Li₄Be¹⁵⁺ as an even chain of five: a lower bound from the local energy of a combination of Slater functions

An electron moves around these fixed nuclei, with positions (x, y, z) in bohr:
  1: charge 4 at (0, 0, −1.256)
  2: charge 3 at (0, 0, −0.456)
  3: charge 3 at (0, 0, 0.344)
  4: charge 3 at (0, 0, 1.144)
  5: charge 3 at (0, 0, 1.944)
E is the ground-state energy. In atomic units, without the constant repulsion between the nuclei, H = −∇²/2 + V, where V is the sum over the nuclei of −(charge)/(distance from the nucleus). Write Δ for ∇².
A variational calculation with many Gaussians gives E ≈ −17.32 (computed). The task is to prove a lower bound without a basis set.

Terms that are alike share a coefficient, and are written as sums:
  Σ is over all the nuclei
  Σ_A is over nucleus 1
  Σ_B is over nucleus 2
  Σ_C is over nucleus 3
  Σ_D is over nucleus 4
  Σ_F is over nucleus 5
  Σ_K is over the pair (1, 2), 0.80 apart
  Σ_L is over the pair (2, 3), 0.80 apart
  Σ_N is over the pair (4, 5), 0.80 apart
Inside a sum, a is the electron's distance from the first nucleus and b from the second. So |∇a| = 1 and Δa = 2/a, and c = ∇a·∇b is the cosine of the angle between the directions to the two nuclei. Also r² = x² + y² + z².

For a positive function P, which may have cusps but no kink across a surface, the local energy of φ = P is
  W = Hφ/φ = V − ΔP/(2P).
For any state ψ, integration by parts gives ⟨ψ|H − W|ψ⟩ = ∫|∇ψ − ψ∇φ/φ|²/2 ≥ 0, so E ≥ inf W (Barta's inequality). If P is a linear combination of fixed functions, W ≥ a given bound is one linear constraint on the coefficients for each point, so the best bound comes from linear programs, and needs no integrals. Only a few constraints are active. Adding a multiple of f to P changes W at the rate ((V − W)f − Δf/2)/P. The sum of these rates, weighted by the active constraints' Lagrange multipliers, is the rate at which the best bound starts to change, so it gives the coefficient's sign. The exception is an f that outgrows P far away, as a negative coefficient would then make P negative. Limits are for ε → 0⁺. Where W diverges, the constraint is that its leading coefficient is not negative, and the rates are those of that coefficient. The rates use the printed coefficients. Multipliers and optimized values are only computed. The multipliers add up to 1, apart from those where W diverges, and negligible ones are left out. “Proved” means that P > 0 and W ≥ the bound were verified for all configurations by interval arithmetic on boxes, with 1/r as a coordinate far away, and with each pole bounded through its coefficient. Proved bounds are rounded down, and the gaps and their percentages come from the bounds and E as printed.

Far away, W tends to −k²/2 if P falls off as exp(−kr), so the bound can only approach E if k ≤ √(−2E) ≈ 5.89. Start with equal orbitals on all the nuclei, P = Σ(exp(−5.4a)). At a nucleus, W has a pole with coefficient 5.4/P minus the charge. For one nucleus of each kind:
  nucleus 1: P ≈ 1.013, coefficient 1.331
  nucleus 2: P ≈ 1.027, coefficient 2.258
  nucleus 3: P ≈ 1.027, coefficient 2.258
  nucleus 4: P ≈ 1.027, coefficient 2.258
  nucleus 5: P ≈ 1.013, coefficient 2.331
No pole is negative, and E ≥ −23.8 is proved, which leaves a gap of 6.5 to the computed E. W is lowest at (0, 0, −0.86), 0.40 from nuclei 1 and 2, which is constraint (1).

Each new term comes from a scan of simple ones, with exponents and constants sized from the variational calculation. Every candidate in turn is added, with all the coefficients roughly optimized, and is set aside if that fails or makes them very large. One of the rest is picked by how close its bound comes to the computed E, with a penalty for a long formula. The other candidates shown are sampled afterwards, favouring those that gain, but leaving out any that beat it or nearly tie. Pairs of the candidates shown are tried too, though some may be skipped. A pair is kept only if it looks clearly better than those tried that include the term picked and have no tiny coefficient. The search also tries dropping a term that it added earlier. These tries are reported only when they are adopted.

Round 1. About 160 candidates are tried for a term βf, including these:
  f = Σ_L((b² − a²) exp(−10b)), Δf = Σ_L((20a²/b − 60b − 100a² + 40ac + 100b²) exp(−10b)).
  f = Σ_K((a + b) exp(−2.7a − 2.7b)), Δf = Σ_K((2/a − 5.4(a + b)/a + 2/b − 5.4(a + b)/b − 10.8(1 + c) + 14.58(1 + c)(a + b)) exp(−2.7a − 2.7b)). It outgrows P far away, so β ≥ 0.
  f = Σ_L(ab exp(−2.7a − 2.7b)), Δf = Σ_L((2a/b + 2b/a − 5.4a(2 + c) − 5.4b(2 + c) + 2c + 14.58ab(1 + c)) exp(−2.7a − 2.7b)). It outgrows P far away, so β ≥ 0.
  f = Σ_B(a exp(−10a)), Δf = Σ_B((2/a − 40 + 100a) exp(−10a)).
  f = Σ_C(exp(−5.4a)), Δf = Σ_C((29.16 − 10.8/a) exp(−5.4a)).
With all the coefficients optimized again:
  f | rate at (1) | best β | bound
  Σ_L((b² − a²) exp(−10b)) | −0.00092 | no gain (meaning under about 1% of what is left to gain)
  Σ_K((a + b) exp(−2.7a − 2.7b)) | 3.3 | 1.5 | −23.5
  Σ_L(ab exp(−2.7a − 2.7b)) | 0.12 | 17 | −22.6
  Σ_B(a exp(−10a)) | −0.17 | −4.0 | −23.2
  Σ_C(exp(−5.4a)) | −0.058 | no gain
Keep Σ_L(ab exp(−2.7a − 2.7b)), so that P = Σ(exp(−5.4a)) + β Σ_L(ab exp(−2.7a − 2.7b)).
With β = 17, E ≥ −22.7 is proved, which leaves a gap of 5.4.
At the optimum, the active constraints are:
  (1) (0, 0, −0.92), 0.34 from nucleus 1: multiplier 0.95
  (2) (0, 0, 0.21), 0.13 from nucleus 3: multiplier 0.05

Round 2. About 160 candidates are tried for a term γf, including these:
  f = Σ_L(exp(−4.32a − 1.08b)), Δf = Σ_L((−8.64/a − 2.16/b + 1.1664(17 + 8c)) exp(−4.32a − 1.08b)).
  f = Σ_F(a² exp(−5.4a)), Δf = Σ_F((6 − 32.4a + 29.16a²) exp(−5.4a)).
  f = Σ_A(a exp(−5.4a)), Δf = Σ_A((2/a − 21.6 + 29.16a) exp(−5.4a)).
  f = Σ_B(a exp(−10a)).
With all the coefficients optimized again:
  f | rates at (1), (2) | weighted sum | best γ | bound
  Σ_L(exp(−4.32a − 1.08b)) | −0.51, −0.19 | −0.49 | no gain
  Σ_F(a² exp(−5.4a)) | −0.000046, −0.0068 | −0.00038 | no gain
  Σ_A(a exp(−5.4a)) | 1.3, −0.015 | 1.2 | 0.64 | −21.9
  Σ_B(a exp(−10a)) | −0.16, −0.042 | −0.15 | −1.9 | −22.6
Keep Σ_A(a exp(−5.4a)), so that P = Σ(exp(−5.4a)) + β Σ_L(ab exp(−2.7a − 2.7b)) + γ Σ_A(a exp(−5.4a)).
With γ = 0.7 and β = 15, E ≥ −22 is proved, which leaves a gap of 4.7.

Round 3. About 160 candidates are tried for a term δf, including these:
  f = Σ_N(b exp(−5.4a)), Δf = Σ_N((2/b − 10.8b/a + 29.16b − 10.8c) exp(−5.4a)).
  f = Σ_D(a³ exp(−5.4a)), Δf = Σ_D((12a − 43.2a² + 29.16a³) exp(−5.4a)). It outgrows P far away, so δ ≥ 0.
  f = Σ_D(exp(−10a)), Δf = Σ_D((100 − 20/a) exp(−10a)).
  f = Σ_C(a exp(−5.4a)), Δf = Σ_C((2/a − 21.6 + 29.16a) exp(−5.4a)).
  f = Σ_F(a exp(−10a)), Δf = Σ_F((2/a − 40 + 100a) exp(−10a)).
With all the coefficients optimized again:
  f | best δ | bound
  Σ_N(b exp(−5.4a)) | 0.044 | −21.9
  Σ_D(a³ exp(−5.4a)) | no gain
  Σ_D(exp(−10a)) | −0.32 | −21.5
  Σ_C(a exp(−5.4a)) | 0.81 | −21.7
  Σ_F(a exp(−10a)) | no gain
Keep Σ_D(exp(−10a)), so that P = Σ(exp(−5.4a)) + β Σ_L(ab exp(−2.7a − 2.7b)) + γ Σ_A(a exp(−5.4a)) + δ Σ_D(exp(−10a)).
With δ = −0.3, γ = 1.2 and β = 14, E ≥ −21.6 is proved, which leaves a gap of 4.3.
At the optimum, the active constraints are:
  (1) (0, 0, −0.865), 0.39 from nucleus 1: multiplier 0.92
  (2) (0, 0, −0.29), 0.17 from nucleus 2: multiplier 0.08
  (3) (ε, 0, −1.256), on nucleus 1: the coefficient of 1/ε in W, multiplier 0.64

Round 4. So far k = 5.4. Try other values in P = Σ(exp(−ka)) + β Σ_L(ab exp(−0.5ka − 0.5kb)) + γ Σ_A(a exp(−ka)) + δ Σ_D(exp(−10a)), optimizing the coefficients for each:
  k = 4.2: −20.9
  k = 4.7: −21.1
  k = 5.1: −21.3
  k = 5.4: −21.5
  k = 5.5: −21.6
  k = 5.8: −22.1
Keep k = 4.2, so that P = Σ(exp(−4.2a)) + β Σ_L(ab exp(−2.1a − 2.1b)) + γ Σ_A(a exp(−4.2a)) + δ Σ_D(exp(−10a)).
With δ = −0.1, γ = −0.05 and β = 3, E ≥ −21 is proved, which leaves a gap of 3.7.
At the optimum, the active constraints are:
  (1) (0, 0, −0.9), 0.36 from nucleus 1: multiplier 1
  (2) (ε, 0, −1.256), on nucleus 1: the coefficient of 1/ε in W, multiplier 0.97

Round 5. About 160 candidates are tried for a term ηf, including these:
  f = Σ_C(a exp(−4.2a)), Δf = Σ_C((2/a − 16.8 + 17.64a) exp(−4.2a)).
  f = exp(−4.2√(0.5 + r²)), Δf = (17.64r²/(0.5 + r²) + 4.2r²/((0.5 + r²)√(0.5 + r²)) − 12.6/√(0.5 + r²)) exp(−4.2√(0.5 + r²)).
  f = Σ_K(exp(−7.5a − 7.5b)), Δf = Σ_K((−15/a − 15/b + 112.5(1 + c)) exp(−7.5a − 7.5b)).
  f = Σ_A(exp(−10a)), Δf = Σ_A((100 − 20/a) exp(−10a)).
With all the coefficients optimized again:
  f | rates at (1), (2) | weighted sum | best η | bound
  Σ_C(a exp(−4.2a)) | −0.073, −0.0073 | −0.080 | −0.68 | −20.9
  exp(−4.2√(0.5 + r²)) | −0.058, −0.0089 | −0.067 | −1.0 | −20.9
  Σ_K(exp(−7.5a − 7.5b)) | 0.21, 0.0082 | 0.22 | 5.0 | −20.3
  Σ_A(exp(−10a)) | −1.6, 5.6 | 3.8 | 0.17 | −20.6
Keep Σ_K(exp(−7.5a − 7.5b)), so that P = Σ(exp(−4.2a)) + β Σ_L(ab exp(−2.1a − 2.1b)) + γ Σ_A(a exp(−4.2a)) + δ Σ_D(exp(−10a)) + η Σ_K(exp(−7.5a − 7.5b)).
With η = 5, δ = −0.1, γ = −0.4 and β = 4.2, E ≥ −20.4 is proved, which leaves a gap of 3.1.
The search went further, but those steps are left out, as each gained little or was not proved.

In all, P = Σ(exp(−4.2a)) + 4.2 Σ_L(ab exp(−2.1a − 2.1b)) − 0.4 Σ_A(a exp(−4.2a)) − 0.1 Σ_D(exp(−10a)) + 5 Σ_K(exp(−7.5a − 7.5b))
gives E ≥ −20.4. The gap is 18% of the binding energy, −E.